One hole at infinite repulsion on a graph of eight sites and eight bonds

Seven electrons, at most one to a site, move with the hopping T for each spin, whose one-particle matrix is also called T. For this Hamiltonian H, enclose the lowest eigenvalue E₀, and compare it with the fully polarized states, for
  (a) T = (c₁†c₂ + c₂†c₃ + c₂†c₄ + c₃†c₅ + c₃†c₆ + c₄†c₆ + c₄†c₇ + c₆†c₈ + h.c.)
  (b) T = (c₁†c₂ + 3c₂†c₃ + 3c₂†c₄ + c₃†c₅ + 3c₃†c₆ + 3c₄†c₆ + c₄†c₇ + c₆†c₈ + h.c.)

Bounds are rounded outwards (lower ones down, upper ones up). Percentages come from the rounded numbers as printed.

(a) Split a state by the hole's site. Each hop maps one part unitarily onto another, so by Cauchy–Schwarz the energy is at least that of one particle whose amplitudes are the parts' norms, with every hopping negative (Nagaoka). For a positive vector, the least ratio of image to vector bounds that matrix from below. The negative hoppings map (5, 12, 12, 12, 5, 12, 5, 5) to (−12, −29, −29, −29, −12, −29, −12, −12), so E₀ ≥ −29/12 ≥ −2.4167.

Among polarized electrons the hole moves with −T. Here −T already has only negative hoppings, so a polarized state is a ground state. The amplitudes (2, 5, 5, 5, 2, 5, 2, 2) go to (−5, −12, −12, −12, −5, −12, −5, −5), and ⟨H⟩ = −280/116 = −70/29 ≤ −2.4137.

Hence −2.4167 ≤ E₀ ≤ −2.4137, a gap of 0.12% of the trial energy's depth below the spectrum's mean (at 0). Numerically (uncertified) E₀ ≈ −2.41421, so the lower bound has 83% of the slack.

(b) The negative hoppings map (1, 6, 6, 6, 1, 6, 1, 1) to (−6, −37, −37, −37, −6, −37, −6, −6), so E₀ ≥ −37/6 ≥ −6.1667.

Here −T already has only negative hoppings, so a polarized state is a ground state. The amplitudes (1, 6, 6, 6, 1, 6, 1, 1) go to (−6, −37, −37, −37, −6, −37, −6, −6), and ⟨H⟩ = −912/148 = −228/37 ≤ −6.1621.

Hence −6.1667 ≤ E₀ ≤ −6.1621, a gap of 0.075% of the trial energy's depth below the spectrum's mean (at 0). Numerically E₀ ≈ −6.16228, so the lower bound has 96% of the slack.